Thermal correlation of the spin-½ XYZ model on the square lattice at T = 12

The infinite square lattice has a site at each integer (x,y). Bonds join sites that differ by (1,0) or (0,1). Each site has Pauli matrices X, Y, Z, and H is the sum of −XᵢXⱼ − 2 YᵢYⱼ − 3 ZᵢZⱼ over bonds. Bound ⟨Z₁Z₂⟩, where spin 1 is on the site at (0,0) and spin 2 is on the site at (1,0), in any equilibrium state at temperature T = 12 that has all of H's symmetries.

Bounds are rounded outwards (lower ones down, upper ones up), unless marked "about". Gaps come from the printed numbers.

In equilibrium no local operator a can lower the free energy, which gives the energy–entropy balance ⟨a†[H,a]⟩/T ≥ ⟨a†a⟩ ln(⟨a†a⟩/⟨aa†⟩). The right side is convex, and so at least its tangent (1 + t)⟨a†a⟩ − c⟨aa†⟩ whenever c ≥ eᵗ.

Number the nearby sites 3 = (−1,0), 4 = (0,1), 5 = (0,−1), 6 = (2,0), 7 = (1,1), 8 = (1,−1). Then [H, X₁] = 4iZ₁Y₂ + 4iZ₁Y₃ − 6iY₁Z₂ − 6iY₁Z₃ + 4iZ₁Y₄ + 4iZ₁Y₅ − 6iY₁Z₄ − 6iY₁Z₅ and [H, Z₁] = 2iY₁X₂ + 2iY₁X₃ − 4iX₁Y₂ − 4iX₁Y₃ + 2iY₁X₄ + 2iY₁X₅ − 4iX₁Y₄ − 4iX₁Y₅, and so on. Symmetry, with complex conjugation, reduces the averages needed below to m₁ = ⟨Z₁Z₂⟩, m₂ = ⟨X₁X₂⟩, m₃ = ⟨Y₁Y₂⟩, m₄ = ⟨Z₂Z₃⟩, m₅ = ⟨Z₂Z₄⟩, m₆ = ⟨Y₂Y₃⟩, m₇ = ⟨Y₂Y₄⟩, m₈ = ⟨X₂X₃⟩ and m₉ = ⟨X₂X₄⟩. Each inequality is scaled to whole numbers.

For a lower bound:
a = X₁X₂ − Y₁Y₂ has ⟨a†a⟩ = 2 + 2m₁, ⟨aa†⟩ = 2 + 2m₁ and ⟨a†[H,a]⟩ = 72m₁ + 12m₂ + 24m₃ + 24m₄ + 48m₅, and with t = 0, c = 1 gives 6m₁ + m₂ + 2m₃ + 2m₄ + 4m₅ ≥ 0.
a = X₁X₂ + Y₁Y₂ + Z₁Z₂ has ⟨a†a⟩ = 3 − 2m₁ − 2m₂ − 2m₃, ⟨aa†⟩ = 3 − 2m₁ − 2m₂ − 2m₃ and ⟨a†[H,a]⟩ = 72m₁ + 24m₂ + 48m₃ − 24m₄ − 48m₅ − 16m₆ − 32m₇ − 8m₈ − 16m₉, and with t = 0, c = 1 gives 9m₁ + 3m₂ + 6m₃ − 3m₄ − 6m₅ − 2m₆ − 4m₇ − m₈ − 2m₉ ≥ 0.
a = −iY₂ − X₁Z₂ − iY₁ has ⟨a†a⟩ = 3 − 2m₁ + 2m₂ + 2m₃, ⟨aa†⟩ = 3 + 2m₁ − 2m₂ + 2m₃ and ⟨a†[H,a]⟩ = −8 + 68m₁ + 12m₂ + 16m₃ − 12m₄ − 24m₅ + 4m₈ + 8m₉, and with t = 1/4, c = 9/7 gives −47 + 902m₁ − 342m₂ + 118m₃ − 84m₄ − 168m₅ + 28m₈ + 56m₉ ≥ 0.
a = X₂ + X₁ + iY₁Z₂ + iZ₁Y₂ has ⟨a†a⟩ = 4 − 4m₁ + 4m₂ + 4m₃, ⟨aa†⟩ = 4 + 4m₁ + 4m₂ − 4m₃ and ⟨a†[H,a]⟩ = −8 + 80m₁ + 16m₂ + 40m₃ − 24m₄ − 48m₅ + 16m₆ + 32m₇ + 8m₈ + 16m₉, and with t = 1/2, c = 5/3 gives 29m₁ + 3m₂ − 14m₃ − 3m₄ − 6m₅ + 2m₆ + 4m₇ + m₈ + 2m₉ ≥ 0.
a = Z₂ + iX₁Y₂ − iY₁X₂ − Z₁ has ⟨a†a⟩ = 4 − 4m₁ + 4m₂ + 4m₃, ⟨aa†⟩ = 4 − 4m₁ − 4m₂ − 4m₃ and ⟨a†[H,a]⟩ = 24 + 48m₁ + 48m₂ + 72m₃ − 24m₄ − 48m₅ + 16m₆ + 32m₇ + 8m₈ + 16m₉, and with t = 3/2, c = 9/2 gives 15 − 6m₁ − 36m₂ − 33m₃ − 3m₄ − 6m₅ + 2m₆ + 4m₇ + m₈ + 2m₉ ≥ 0.
Added with weights 189, 50, 1, 46, 4, these make 13 + 3796m₁ − 9m₂ + 20m₃ − 6m₄ − 12m₅ + 28m₈ + 56m₉ ≥ 0. As no m exceeds 1 in size, m₁ ≥ −36/949, about −0.038.

For an upper bound:
a = X₁X₂ + Y₁Y₂ has ⟨a†a⟩ = 2 − 2m₁, ⟨aa†⟩ = 2 − 2m₁ and ⟨a†[H,a]⟩ = 72m₁ + 12m₂ + 24m₃ − 24m₄ − 48m₅, and with t = 0, c = 1 gives 6m₁ + m₂ + 2m₃ − 2m₄ − 4m₅ ≥ 0.
a = X₂ − X₁ + iY₁Z₂ − iZ₁Y₂ has ⟨a†a⟩ = 4 + 4m₁ − 4m₂ + 4m₃, ⟨aa†⟩ = 4 − 4m₁ − 4m₂ − 4m₃ and ⟨a†[H,a]⟩ = 40 + 112m₁ − 16m₂ + 88m₃ + 24m₄ + 48m₅ + 16m₆ + 32m₇ − 8m₈ − 16m₉, and with t = 2, c = 15/2 gives 32 − 49m₁ − 29m₂ − 52m₃ + 3m₄ + 6m₅ + 2m₆ + 4m₇ − m₈ − 2m₉ ≥ 0.
a = −iY₂ + X₁Z₂ − iY₁ + Z₁X₂ has ⟨a†a⟩ = 4 + 4m₁ − 4m₂ + 4m₃, ⟨aa†⟩ = 4 − 4m₁ + 4m₂ + 4m₃ and ⟨a†[H,a]⟩ = 16 + 88m₁ + 8m₂ + 64m₃ + 24m₄ + 48m₅ + 16m₆ + 32m₇ − 8m₈ − 16m₉, and with t = 2, c = 15/2 gives 29 − 52m₁ + 64m₂ + 35m₃ + 3m₄ + 6m₅ + 2m₆ + 4m₇ − m₈ − 2m₉ ≥ 0.
a = −iY₂ − X₁Z₂ + iY₁ + Z₁X₂ has ⟨a†a⟩ = 4 + 4m₁ + 4m₂ − 4m₃, ⟨aa†⟩ = 4 − 4m₁ − 4m₂ − 4m₃ and ⟨a†[H,a]⟩ = 32 + 104m₁ + 56m₂ + 16m₃ + 24m₄ + 48m₅ − 16m₆ − 32m₇ + 8m₈ + 16m₉, and with t = 2, c = 15/2 gives 31 − 50m₁ − 56m₂ − 25m₃ + 3m₄ + 6m₅ − 2m₆ − 4m₇ + m₈ + 2m₉ ≥ 0.
Added with weights 49, 4, 14, 15, these make 999 − 1380m₁ − 11m₂ + 5m₃ + m₄ + 2m₅ + 6m₆ + 12m₇ − 3m₈ − 6m₉ ≥ 0. As no m exceeds 1 in size, m₁ ≤ 209/276, about 0.757.

Imposing this for every a on k connected sites, at 12 equally spaced t up to ±1.375, with stationarity and positive density matrices on k + 1 sites, is a semidefinite program. Gaps are relative to a 14-site cluster's uncertified 0.25.
k | shapes of k sites | unknown averages | m₁ ≥ | m₁ ≤ | gap | time
1 | 1 | 3 | −0.291 | 1.000 | 516% | 0.1 s
2 | 1 | 9 | 0.015 | 0.787 | 309% | 0.1 s
3 | 2 | 90 | 0.071 | 0.645 | 230% | 3 s
The short upper bound above beats the row k = 2, whose grid lacks its t = 0 and 2.

At k = 3, the range is [−1.000, 1.000] without the balance inequalities, [0.050, 0.998] with only the negative t, [0.066, 0.646] with only the positive t, and [0.065, 0.722] with four t up to ±1.125. Leaving out stationarity gives [0.071, 0.647]. At other temperatures, with the t spaced to suit, it is [0.047, 0.085] at T = 48, [0.069, 0.238] at T = 24, [0.042, 0.963] at T = 6 and [0.018, 0.999] at T = 3.